Certified bond orders and charges of a C₁₂H₁₀ hydrocarbon with one pentagon and one hexagon in the Hubbard model

The molecule is C₁₂H₁₀, with the SMILES C=C1C=CC(c2ccccc2)=C1. Its 12 carbons, numbered in that order, have one π orbital each, and the 13 bonds are 1–2–…–11, 2–12, 5–12 and 6–11. The Hamiltonian is H = −t Σ hᵢⱼ + U Σ nᵢ↑nᵢ↓, where hᵢⱼ = Σσ (c†ᵢσ cⱼσ + h.c.) hops along a bond. Here t = 1 and U = 2, so energies are in units of t.

Consider the lowest state of this finite lattice model with 12 π electrons and total spin S = Sᶻ = 0, or the equal mixture if there are several. We bound its expectation values of 12 local operators X, such as h₃₄, n₁₂, n₁↑n₁↓ and S₃·S₄. A bond's order is ⟨hᵢⱼ⟩/2.

Bounds are rounded outwards (lower ones down, upper ones up, after a tiny safety margin that can shift even round values). Ratios and percentages come from the printed numbers.

The Hückel levels are −2.324, −1.947, −1.314, −1, −0.819, −0.528, 0.240, 0.941, 1, 1.674, 1.854 and 2.224, so 12 free electrons close a shell below a gap of 0.768. Atom by atom, the frontier orbitals are (0.14, 0.08, 0.47, 0.17, −0.38, 0.20, 0.24, −0.07, −0.28, −0.07, 0.24, −0.57) at −0.528 and (0.73, −0.18, −0.32, 0.25, 0.26, 0.05, −0.14, −0.02, 0.14, −0.02, −0.14, −0.37) at 0.240. A Lanczos vector of spin 0 over 853,776 determinants shows that the lowest singlet has ⟨H⟩ ≤ −10.6841, against −9.8211 for the best determinant found, a correlation energy of 0.8630. So that singlet's ⟨X⟩ lies between the least and greatest values over all moments that obey its ceiling on ⟨H⟩, make ⟨A†B⟩ a positive semidefinite matrix, and have ⟨A†Z⟩ = 0 for Z = Σnᵢ − 12 and the total Sᶻ and S⁺. They are also invariant under spin rotations and the symmetry (7↔11, 8↔10). A and B run over 1, cᵢσ, nᵢ, nᵢ↑nᵢ↓, cᵢ↑cᵢ↓ and the spins Sᵢ and the families below, together with adjoints, spin-rotated images and i ↔ j.

level | added | moments | ⟨H⟩ ≥ | room under the ceiling | room/correlation energy | seconds for all X
1 | nᵢ↓cᵢ↑ on the 12 atoms | 496 | −11.2558 | 0.5717 | 66% | 4.3
2 | Sᶻᵢcⱼ↑ + S⁻ᵢcⱼ↓ on the 13 bonds | 1029 | −10.9147 | 0.2306 | 27% | 21
3 | c†ⱼ↓cᵢ↑cᵢ↓ on the 13 bonds | 1854 | −10.9028 | 0.2187 | 25% | 89
4 | stationarity conditions, ⟨[H, A†B]⟩ = 0, true of any eigenstate, for A and B of the form cᵢ↑ or nᵢ↓cᵢ↑ | 1974 | −10.8952 | 0.2111 | 24% | 120

Each end of each interval on ⟨X⟩ has its own verified certificate.

X | free electrons | level 1 | level 2 | level 3 | level 4 | symmetry-averaged trial state
h₁₂ | 1.509 | [0.22, 1.93] | [0.79, 1.84] | [0.803, 1.824] | [0.946, 1.666] | 1.518
h₂₃ | 0.881 | [−0.11, 1.68] | [0.17, 1.41] | [0.191, 1.386] | [0.412, 1.207] | 0.742
h₂,₁₂ | 0.929 | [−0.08, 1.72] | [0.21, 1.47] | [0.229, 1.450] | [0.424, 1.286] | 0.795
h₃₄ | 1.589 | [0.22, 1.94] | [0.78, 1.86] | [0.810, 1.848] | [0.930, 1.705] | 1.549
h₄₅ | 0.952 | [−0.07, 1.74] | [0.22, 1.43] | [0.238, 1.411] | [0.436, 1.249] | 0.782
h₃₄ − h₂₃ | 0.708 | [−1.16, 1.84] | [−0.44, 1.53] | [−0.401, 1.508] | [−0.147, 1.175] | 0.807
n₁ | 0.644 | [0.37, 1.50] | [0.52, 1.26] | [0.541, 1.243] | [0.728, 1.098] | 0.880
n₁₂ | 1.092 | [0.48, 1.57] | [0.69, 1.40] | [0.708, 1.381] | [0.846, 1.209] | 1.052
n₁↑n₁↓ | 0.104 | [−0.01, 0.53] | [0.00, 0.31] | [0.002, 0.304] | [0.044, 0.222] | 0.096
n₁₂↑n₁₂↓ | 0.298 | [−0.01, 0.59] | [0.01, 0.45] | [0.019, 0.432] | [0.059, 0.325] | 0.197
S₂·S₃ | −0.073 | [−0.67, 0.67] | [−0.41, 0.11] | [−0.390, 0.103] | [−0.339, 0.085] | −0.073
S₃·S₄ | −0.237 | [−0.71, 0.71] | [−0.59, −0.06] | [−0.576, −0.081] | [−0.481, −0.126] | −0.382

No level proves that bond 3–4 has a higher order than 2–3, that the interaction lowers ⟨S₃·S₄⟩, that atom 12 has a negative π charge or that atom 1 has a positive π charge, as in the trial state. Subtracting level 4's intervals of h₃₄ and h₂₃ would give [−0.277, 1.293], 1.19 times as wide as bounding the difference itself. Stationarity narrows the intervals by 14% for S₂·S₃ up to 47% for n₁.

A worse trial state raises the ceiling. At level 3 the interval for h₂₃ then grows like this:

ceiling raised by | room | interval | width/√room
0 | 0.2187 | [0.191, 1.386] | 2.6
0.2 | 0.4187 | [−0.034, 1.578] | 2.5
0.7 | 0.9187 | [−0.417, 1.833] | 2.3
3 | 3.2187 | [−1.465, 2.001] | 1.9

From the first row to the third, the width goes as the room to the power 0.44, near the ½ expected if the least energy at fixed ⟨X⟩ is quadratic in ⟨X⟩.